Lowest level of a polyomino of 17 squares with attractive walls

· · · · A · ·
· · · B C · ·
· D E F G H I
· J K L M N ·
O P Q · · · ·

In the union of these 17 unit squares, a particle has the energy ∫|∇ψ|² + ∮αψ², so that ∂ψ/∂n + αψ = 0 on the boundary. Here α = −1 on every wall. Bound the lowest eigenvalue λ, in the continuum. How does λ respond to a change of one wall?

Bounds are rounded outwards (lower ones down, upper ones up). Gaps come from the printed bounds.

A constant ψ gives λ ≤ (−1×24)/17 = −24/17. Along a straight run of squares, the energy per unit probability is at least the lowest level of an interval with the same length and end coefficients.

direction | runs | length | α at the ends | level ≥
along x | A | 1 | −1, −1 | −2.383
along x | BC | 2 | −1, −1 | −1.440
along x | DEFGHI | 6 | −1, −1 | −1.010
along x | JKLMN | 5 | −1, −1 | −1.026
along x | OPQ | 3 | −1, −1 | −1.170
along y | ACGM | 4 | −1, −1 | −1.067
along y | BFL, DJP, EKQ | 3 | −1, −1 | −1.170
along y | HN | 2 | −1, −1 | −1.440
along y | I, O | 1 | −1, −1 | −2.383

No square's two runs are cheaper than O's, so slicing gives λ ≥ −3.553.

From above, try a piecewise bilinear ψ with these corner values:

 ·  ·  ·  · 16 16  ·  ·
 ·  ·  ·  3  4  6  ·  ·
 ·  0  0  1  1  2  7 20
 ·  0  0  0  0  1  5 20
 1  0  0  0  0  2  4  ·
 1  0  0  0  ·  ·  ·  ·

Summed over A to Q, ∫|∇ψ|² = (736 + 40 + 88 + 0 + 4 + 6 + 12 + 136 + 1186 + 0 + 0 + 0 + 16 + 58 + 6 + 0 + 0)/6 = 1144/3 and ∫ψ² = (4336 + 202 + 424 + 0 + 4 + 12 + 42 + 574 + 6676 + 0 + 0 + 0 + 28 + 352 + 12 + 0 + 0)/36 = 6331/18. The integral of ψ² is 1358 where α = −1. So λ ≤ −17580/6331 ≤ −2.776.

Hersch's method gives each shared edge its own number p, and adds p∫ψ² over that edge to the energy on one side and −p∫ψ² on the other, which changes nothing in total. Each square then separates into intervals with these Robin coefficients at their ends (α at walls), and λ is at least the lowest square's level. The table gives each interval's two coefficients and its ground state, with rounded constants and coordinates measured within the square, and adds up the exact levels, each rounded down.

square | x ends: ground state | y ends: ground state | level ≥
A | (−1, −1): cosh(1.54x − 0.77) | (1.48, −1): sinh(0.932y + 0.74) | −2.383 − 0.869 = −3.252
B | (−1, −1.03): cosh(1.56x − 0.76) | (1.71, −1): sinh(0.904y + 0.59) | −2.425 − 0.817 = −3.242
C | (1.03, −1): sinh(0.995x + 2.0) | (1.12, −1.48): cosh(1.50y + 0.96) | −0.991 − 2.255 = −3.246
D | (−1, −0.44): cosh(1.33(1−x) − 0.34) | (−0.07, −1): cosh(1.22y − 0.058) | −1.760 − 1.484 = −3.244
E | (0.44, −1.38): cosh(1.46x + 0.31) | (0.68, −1): cosh(1.05y + 0.77) | −2.138 − 1.111 = −3.249
F | (1.38, −0.64): sinh(0.339x + 0.25) | (0.53, −1.71): cosh(1.76y + 0.31) | −0.116 − 3.115 = −3.231
G | (0.64, −1.28): cosh(1.34x + 0.52) | (0.56, −1.12): cosh(1.20y + 0.51) | −1.805 − 1.433 = −3.238
H | (1.28, −1.48): cosh(1.49x + 1.3) | (0.94, −1): cosh(1.01y + 1.7) | −2.225 − 1.020 = −3.245
I | (1.48, −1): sinh(0.932x + 0.74) | (−1, −1): cosh(1.54y − 0.77) | −0.869 − 2.383 = −3.252
J | (−1, 0.38): cosh(1.11(1−x) + 0.36) | (−1.27, 0.07): cosh(1.41(1−y) + 0.050) | −1.237 − 1.999 = −3.236
K | (−0.38, −1.02): cosh(1.32x − 0.30) | (−0.65, −0.68): cosh(1.22y − 0.59) | −1.746 − 1.492 = −3.238
L | (1.02, −1.17): cosh(1.19x + 1.3) | (−1, −0.53): cosh(1.36(1−y) − 0.41) | −1.408 − 1.841 = −3.249
M | (1.17, −1.17): exp(1.17x) | (−1, −0.56): cosh(1.37(1−y) − 0.44) | −1.369 − 1.869 = −3.238
N | (1.17, −1): sinh(0.974x + 1.2) | (−1, −0.94): cosh(1.52(1−y) − 0.72) | −0.950 − 2.300 = −3.250
O | (−1, 1.48): sinh(0.932(1−x) + 0.74) | (−1, −1): cosh(1.54y − 0.77) | −0.869 − 2.383 = −3.252
P | (−1.48, 0.8): cosh(1.52(1−x) + 0.58) | (−1, 1.27): sinh(0.960(1−y) + 0.99) | −2.324 − 0.922 = −3.246
Q | (−0.8, −1): cosh(1.46x − 0.62) | (−1, 0.65): cosh(1.06(1−y) + 0.71) | −2.125 − 1.123 = −3.248

Hence λ ≥ −3.252, set by A, I and O. Subdividing tightens this. Each row below uses the optimal p on its grid for the lower bound, and Rayleigh–Ritz with piecewise biquadratic functions for the upper one. Graded parts grow as 1:3:5:… from both ends.

parts per side | numbers p | functions | lower | upper | gap/(−upper) | time
1 | 22 | 93 | −3.251 | −3.207 | 1.4% | 8 ms
2 equal | 112 | 321 | −3.231 | −3.214 | 0.53% | 20 ms
4 graded | 496 | 1185 | −3.2220 | −3.2175 | 0.14% | 60 ms
8 graded | 2080 | 4545 | −3.2193 | −3.2180 | 0.040% | 0.2 s
16 graded | 8512 | 17793 | −3.21846 | −3.21816 | 0.0093% | 1.1 s

With a single wall changed, the same two methods give these enclosures of λ, for seven of the 16 walls.

wall | α | lower | upper
right of Q | −1 → 0 | −3.219 | −3.218
top of B | −1 → 0 | −3.212 | −3.211
bottom of I | −1 → 0 | −3.206 | −3.204
right of AC | −1 → 0 | −3.208 | −3.207
right of N | −1 → 0 | −3.209 | −3.207
left of O | −1 → 0 | −3.219 | −3.218
top of O | −1 → 0 | −3.219 | −3.218